Exactly solvable pieces for the spin-3/2 Heisenberg model on a six-coordinated tetragonal net, J = (1, 1/2, 1)

Spins 3/2 sit on an infinite six-coordinated tetragonal net. Its 3D cell has eight sites (A1 to A8), and A1(0,0,1) is A1 shifted by (0,0,1) cells. Each cell's 24 bonds form three symmetry classes:
class 1, J₁ = 1: A1–A1(0,0,1), A2–A2(0,0,1), A3–A3(0,0,1), A4–A4(0,0,1), A5–A5(0,0,1), A6–A6(0,0,1), A7–A7(0,0,1), A8–A8(0,0,1) (making chains)
class 2, J₂ = 1/2: A1–A3, A1–A3(0,0,1), A2–A5, A2–A5(0,0,1), A4–A6, A4–A6(0,0,−1), A7–A8, A7–A8(0,0,−1) (making chains)
class 3, J₃ = 1: A1–A2, A1–A6(1,0,−1), A2–A8(1,0,0), A3–A4, A3–A5(0,1,0), A4–A7(0,1,1), A5–A7, A6–A8 (making chains)
H = Σ J Sᵢ·Sⱼ counts each bond once, with ħ = 1. Bound the ground-state energy per site, e.

Decimal bounds are rounded outwards (lower ones down, upper ones up). Gaps and percentages come from the printed numbers.

Let cₖ be the mean of ⟨S·S⟩ over class k. The classes have 1, 1 and 1 bonds per site, so e = c₁ + (1/2)c₂ + c₃. An operator inequality on a small piece, averaged over its symmetry copies, constrains c₁, c₂ and c₃ in any state. Minimizing e under such constraints gives a lower bound. A piece's sites are numbered as listed, and a sum of spins shares its letter with its quantum number.

Single bonds allow −15/4 ≤ c₁, c₂, c₃ ≤ 9/4, so e ≥ −75/8, with the optimum c = (−15/4, −15/4, −15/4).

Stars.
(a) On the four-arm star {A1, A2, A1(0,0,1), A1(0,0,−1), A6(1,0,−1)}, K = S₂+S₃+S₄+S₅ and T = S₁+K give S₁·K = (1/2)T(T+1) − (1/2)K(K+1) − 15/8, with minimum −21/2 at (K, T) = (6, 9/2) (next −9 at (5, 7/2), then −15/2 at (4, 5/2)). Its bonds 1–3, 1–4 (class 1) and 1–2, 1–5 (class 3) give 2c₁ + 2c₃ ≥ −21/2, which the last optimum's −15 violates.
(b) On the six-arm star {A1, A2, A3, A1(0,0,1), A1(0,0,−1), A3(0,0,1), A6(1,0,−1)}, K = S₂+…+S₇ and T = S₁+K give S₁·K = (1/2)T(T+1) − (1/2)K(K+1) − 15/8, with minimum −15 at (K, T) = (9, 15/2) (next −27/2 at (8, 13/2), then −12 at (7, 11/2)). Its bonds 1–4, 1–5 (class 1), 1–3, 1–6 (class 2) and 1–2, 1–7 (class 3) give 2c₁ + 2c₂ + 2c₃ ≥ −15, which the last optimum's −45/2 violates.
By (a) and (b), e = (1/4)(2c₁ + 2c₃) + (1/4)(2c₁ + 2c₂ + 2c₃) ≥ −21/8 − 15/4 = −51/8, now at c = (−3, −9/4, −9/4).

Simplices.
(c) On the triangle {A1, A3, A3(0,0,1)}, T = S₁+S₂+S₃ gives S₁·S₂ + S₁·S₃ + S₂·S₃ = (1/2)T(T+1) − 45/8, with minimum −21/4 at T = 1/2 (next −15/4 at 3/2, then −5/4 at 5/2). Its bonds 2–3 (class 1) and 1–2, 1–3 (class 2) give c₁ + 2c₂ ≥ −21/4, which the last optimum's −15/2 violates.
The new optimum also rests on a piece of an earlier kind.
(d) On the two-arm star {A1, A2, A6(1,0,−1)}, K = S₂+S₃ and T = S₁+K give S₁·K = (1/2)T(T+1) − (1/2)K(K+1) − 15/8, with minimum −6 at (K, T) = (3, 3/2) (next −9/2 at (2, 1/2), then −7/2 at (3, 5/2)). Its two bonds of class 3 give 2c₃ ≥ −6, which the last optimum's −9/2 satisfies.
By (d), (a) and (c), e = (1/8)(2c₃) + (3/8)(2c₁ + 2c₃) + (1/4)(c₁ + 2c₂) ≥ −3/4 − 63/16 − 21/16 = −6, now at c = (−9/4, −3/2, −3).

Complete multipartite pieces gain nothing, as c = (−9/4, −3/2, −3) still satisfies both inequalities kept for these pieces: 2c₁ + 2c₂ ≥ −12, from equal weights on the square {A1, A3, A1(0,0,−1), A3(0,0,1)} (opposite corners first); and 2c₁ + 2c₃ ≥ −12, from equal weights on the square {A1, A2(0,0,1), A2, A1(0,0,1)} (opposite corners first).

Pieces with weighted inner bonds.
(e) On the 7-site piece {A1, A2, A6(1,0,−1), A3, A1(0,0,−1), A1(0,0,1), A3(0,0,1)}, K = S₄+S₅, L = S₆+S₇, M = S₂+S₃+K+L and T = S₁+M give 2S₁·M + S₆·S₇ + S₄·S₅ = T(T+1) − M(M+1) + (1/2)L(L+1) + (1/2)K(K+1) − 45/4, with minimum −51/2 at (K, L, M, T) = (2, 2, 7, 11/2), (2, 3, 8, 13/2) and (3, 3, 9, 15/2) (next −49/2 at (1, 2, 6, 9/2) and (1, 3, 7, 11/2)), up to swapping like groups of sites. Its bonds 1–5, 1–6 (class 1), 1–4, 1–7, 4–5, 6–7 (class 2) and 1–2, 1–3 (class 3), counted with their weights, give 4c₁ + 6c₂ + 4c₃ ≥ −51/2, which the last optimum's −30 violates.
By (a) and (e), e = (1/3)(2c₁ + 2c₃) + (1/12)(4c₁ + 6c₂ + 4c₃) ≥ −7/2 − 17/8 = −45/8, now at c = (−9/4, −3/4, −3).

Trial states give upper bounds.
Point the spins in a plane, with A1 at 0°, A2 at 215°, A3 at 100°, A4 at 315°, A5 at 315°, A6 at 210°, A7 at 95°, A8 at 350°, and turn them by 85°, 285° and 155° per cell along the three axes. Then c₁ = (9/4)cos 155°, c₂ = (9/8)cos 100° + (9/8)cos 105° and c₃ = (27/16)cos 140° + (9/16)cos 145°, so e ≤ −4.0359.
Put A5 and A8 down and A1, A2, A3, A4, A6 and A7 up, reversing with each step along the third axis. Then 8 of 8, 4 of 8 and 6 of 8 bonds are antiparallel, so c = (−9/4, 0, −9/8) and e ≤ −27/8 = −3.375.
On each antiparallel bond of class 1 or 3, with i up and j down, now apply exp(−2iθ SˣᵢSʸⱼ), and write s = sin θ, u = cos θ. These gates commute, and a partner of spin S shortens a site's mean spin by u^(2S). Summing 2S over a site's partners gives m = 9 (A1, A2, A3, A4) and 12 (A5, A6, A7, A8). With g = uᵐ⁻¹, a gated bond's ⟨S·S⟩ is multiplied by gᵢgⱼ + s(gᵢ + gⱼ), and any other's by u^(2S) for each partner that its ends don't share:
  c₁ = −(9/8)u¹⁶ − (9/8)u²² − (9/4)su⁸ − (9/4)su¹¹
  c₂ = 0
  c₃ = (9/16)u¹⁸ − (9/8)u¹⁹ − (9/16)u²² − (9/8)su⁸ − (9/4)su¹¹
At s = 0.11, c ≈ (−2.4718, 0, −1.3393) and e ≤ −3.8111.

Each row keeps the pieces above it, except in the last column. Gaps run from the exact fractions above to the −4.0359 of the coplanar state, relative to its magnitude.
pieces added | inequalities kept for these pieces (the strongest for each left side) | e ≥ | gap | e ≥ from these and single bonds
single bonds | 6 | −9.3750 | 132% | −9.3750
stars | 16 | −6.3750 | 58% | −6.3750
simplices | 1 | −6.0000 | 49% | −7.8750
complete multipartite pieces | 2 | −6.0000 | 49% | −7.8750
pieces with weighted inner bonds | 86 | −5.6250 | 39% | −6.2625
The last column also rests on:
  3c₁ − 4c₂ ≥ −45/4, from weights 3 (2–3) and −2 (1–2, 1–3) on the triangle {A1, A3, A3(0,0,1)}
  7c₁ + 4c₂ + 4c₃ ≥ −129/4, from weights 3 (6–7) and 2 (1–2, 1–3, 1–4, 1–5, 1–6, 1–7) on the 7-site piece {A1, A2, A1(0,0,1), A1(0,0,−1), A6(1,0,−1), A3, A3(0,0,1)}
  for simplices, e = (3/4)c₁ + c₃ + (1/4)(c₁ + 2c₂) ≥ −45/16 − 15/4 − 21/16 = −63/8
  for complete multipartite pieces, e = (1/2)c₃ + (1/4)(2c₁ + 2c₂) + (1/4)(2c₁ + 2c₃) ≥ −15/8 − 3 − 3 = −63/8
  for pieces with weighted inner bonds, e = (9/20)c₃ + (1/80)(3c₁ − 4c₂) + (11/80)(7c₁ + 4c₂ + 4c₃) ≥ −27/16 − 9/64 − 1419/320 = −501/80
Of the inequalities kept in all rows together, 96 aren't printed above, as no bound in the table needs them.

So −5.6250 ≤ e ≤ −4.0359. The coplanar state, with c ≈ (−2.0392, −0.4865, −1.7535), leaves slack 2.9146 in (a) and 7.4102 in (e). Multiplied by 1/3 and 1/12, that is 61% and 39% of the gap of 1.5891. With e ≤ −4.0359, single bonds and the lettered inequalities force c₁ ≤ 0.134; c₂ ≥ −2.340; −3.000 ≤ c₃ ≤ 0.090.

Varying J₃ alone also uses:
  2c₁ ≥ −6, from equal weights on the two-arm star {A1, A1(0,0,1), A1(0,0,−1)}
  7c₁ + 4c₂ ≥ −93/4, from weights 3 (4–5) and 2 (1–2, 1–3, 1–4, 1–5) on the 5-site piece {A1, A1(0,0,1), A1(0,0,−1), A3, A3(0,0,1)}
  7c₁ + 4c₂ + 4c₃ ≥ −129/4, as above
The bound is then a broken line:
J₃ | optimal c | e ≥
0 to 5/8 | (−3, −9/16, −9/4) | −105/32 − (9/4)J₃
5/8 to 1 | (−11/4, −3/4, −5/2) | −25/8 − (5/2)J₃
1 to 2 | (−9/4, −3/4, −3) | −21/8 − 3J₃